Bounds on Be₂H⁷⁺ (line, R = 0.5 bohr) carried over from other molecules

Two electrons move in the continuum around fixed nuclei: Be(1), Be(2) and H lie on a line in that order, with spacing R, where R = 0.5. In atomic units Ĥ = h₁ + h₂ + 1/r₁₂, with h = −∇²/2 − 4/r_Be(1) − 4/r_Be(2) − 1/r_H. Energies omit the nuclear repulsion, 4/0.5 + 16/0.5 + 4/1 = 44. The point group is C∞v, of whose rotations about the z axis only multiples of 45° are used to sort the states. How well do certified results for other charges and sizes bound the energy E of its lowest singlet and triplet, with no new integral?

Bounds are rounded outwards (lower ones down, upper ones up), with L/κ and its weighted sum rounded down. Percentages come from the printed numbers.

Let another molecule have the certified lower bound L, and fit on some of these centres when enlarged κ times. Scaling gives κT − ΣZ/r + 1/r₁₂ ≥ L/κ with its charges Z, where T is the kinetic energy. From a library of solved molecules of comparable charge and size, a linear program picks some, with weights w that use no more repulsion than Ĥ has (Σw ≤ 1), and leave a share t = 1 − Σwκ ≥ 0 of T. If charges totalling z are still missing, they and tT are bounded like a hydrogenic atom, which costs z²/t for singlets and 5z²/(8t) for triplets. Then E is at least Σ wL/κ less that cost. Each row names a molecule, its charges and the centres that it is put on, and κ is the first two centres' distance here over that in the molecule (rounded up if irrational).

singlets of diatomics | L | κ | Z at Be(1) | Z at Be(2) | Z at H | L/κ | w
LiHe³⁺ (3, 2) on Be(2), Be(1) | −11.675 | 0.5/1 = 0.5 | 2 | 3 | 0 | −23.350 | 1/3
Li₂⁴⁺ (3, 3) on Be(1), Be(2) | −16.541 | 0.5/0.8 = 0.625 | 3 | 3 | 0 | −26.466 | 1/6
CBe⁸⁺ (6, 4) on Be(2), Be(1) | −54.199 | 0.5/0.4 = 1.25 | 4 | 6 | 0 | −43.360 | 1/12
C₂¹⁰⁺ (6, 6) on Be(1), H | −50.861 | 1/0.8 = 1.25 | 6 | 0 | 6 | −40.689 | 1/6
OC¹²⁺ (8, 6) on Be(2), Be(1) | −103.824 | 0.5/0.3 = 5/3 | 6 | 8 | 0 | −62.295 | 0.25
weighted sum |  | 1 | 4 | 4 | 1 | −38.1630 | 1

No charge is missing, so E ≥ −38.1630.

singlets of up to three centres | L | κ | Z at Be(1) | Z at Be(2) | Z at H | L/κ | w
He₂H³⁺ (2, 2, 1) on Be(1), Be(2), H | −8.087 | 0.5/1.25 = 0.4 | 2 | 2 | 1 | −20.218 | 1/7
Li₂H⁵⁺ (3, 3, 1) on Be(1), Be(2), H | −21.245 | 0.5/0.6 = 5/6 | 3 | 3 | 1 | −25.494 | 6/35
Be₂Li⁹⁺ (4, 4, 3) on Be(1), Be(2), H | −42.187 | 0.5/0.5 = 1 | 4 | 4 | 3 | −42.187 | 8/35
B₂⁸⁺ (5, 5) on Be(1), Be(2) | −51.931 | 0.5/0.4 = 1.25 | 5 | 5 | 0 | −41.545 | 16/35
weighted sum |  | 1 | 4 | 4 | 1 | −35.8935 | 1

No charge is missing, so E ≥ −35.8935. From above, the library's best singlet trial function for this shape, that of Li₂H⁵⁺ (3, 3, 1) on Be(1), Be(2), H, with κ = 5/6, has T ≤ 10.788, 1/r₁₂ ≤ 1.885 and Σ1/r ≥ 4.899 at Be(1), 5.559 at Be(2) and 2.542 at H, so E ≤ 10.788/(5/6)² + (1.885 − 4·4.899 − 4·5.559 − 2.542)/(5/6) ≤ −35.452.

triplets of diatomics | L | κ | Z at Be(1) | Z at Be(2) | Z at H | L/κ | w
LiHe³⁺ (3, 2) on Be(2), Be(1) | −9.863 | 0.5/1 = 0.5 | 2 | 3 | 0 | −19.726 | 1/3
Li₂⁴⁺ (3, 3) on Be(1), Be(2) | −14.232 | 0.5/0.8 = 0.625 | 3 | 3 | 0 | −22.772 | 1/6
CBe⁸⁺ (6, 4) on Be(2), Be(1) | −43.030 | 0.5/0.4 = 1.25 | 4 | 6 | 0 | −34.424 | 1/12
C₂¹⁰⁺ (6, 6) on Be(1), H | −49.728 | 1/0.8 = 1.25 | 6 | 0 | 6 | −39.783 | 1/6
OC¹²⁺ (8, 6) on Be(2), Be(1) | −83.909 | 0.5/0.3 = 5/3 | 6 | 8 | 0 | −50.346 | 0.25
weighted sum |  | 1 | 4 | 4 | 1 | −32.4564 | 1

No charge is missing, so E ≥ −32.4564.

triplets of up to three centres | L | κ | Z at Be(1) | Z at Be(2) | Z at H | L/κ | w
Li₂H⁵⁺ (3, 3, 1) on Be(1), Be(2), H | −17.678 | 0.5/0.6 = 5/6 | 3 | 3 | 1 | −21.214 | 4/11
BeLiH⁶⁺ (3, 4, 1) on Be(1), Be(2), H | −22.942 | 0.5/0.6 = 5/6 | 3 | 4 | 1 | −27.531 | 2/11
BeLiH⁶⁺ (4, 3, 1) on Be(1), Be(2), H | −22.869 | 0.5/0.6 = 5/6 | 4 | 3 | 1 | −27.443 | 2/11
Be₂Li⁹⁺ (4, 4, 3) on Be(1), Be(2), H | −37.064 | 0.5/0.5 = 1 | 4 | 4 | 3 | −37.064 | 1/11
N₂¹²⁺ (7, 7) on Be(1), Be(2) | −83.139 | 0.5/0.3 = 5/3 | 7 | 7 | 0 | −49.884 | 2/11
weighted sum |  | 1 | 4 | 4 | 1 | −30.1488 | 1

No charge is missing, so E ≥ −30.1488. From above, the library's best triplet trial function for this shape, that of Li₂H⁵⁺ (3, 3, 1) on Be(1), Be(2), H, with κ = 5/6, has T ≤ 12.333, 1/r₁₂ ≤ 1.181 and Σ1/r ≥ 4.691 at Be(1), 4.779 at Be(2) and 2.778 at H, so E ≤ 12.333/(5/6)² + (1.181 − 4·4.691 − 4·4.779 − 2.778)/(5/6) ≤ −29.612.

Solving this system directly shows the losses. In brackets is each bound's distance from the direct upper bound, relative to the ionization energy (the ion's ground energy, from a separate trial function, less this level's upper bound: −19.087 + 35.634 = 16.547 for ¹Σ⁺, −19.087 + 29.852 = 10.765 for ³Σ⁺):

spin | direct enclosure | direct, without electron repulsion | carried lower bounds | carried upper bound
singlet | [−35.6342072, −35.6341695] | −38.178 (15%) | −38.1630 (15%), −35.8935 (1.6%) | −35.452 (1.1%)
triplet | [−29.853006, −29.852897] | −31.419 (15%) | −32.4564 (24%), −30.1488 (2.7%) | −29.612 (2.2%)

The carried bounds alone put the triplet at least 5.3032 above the singlet.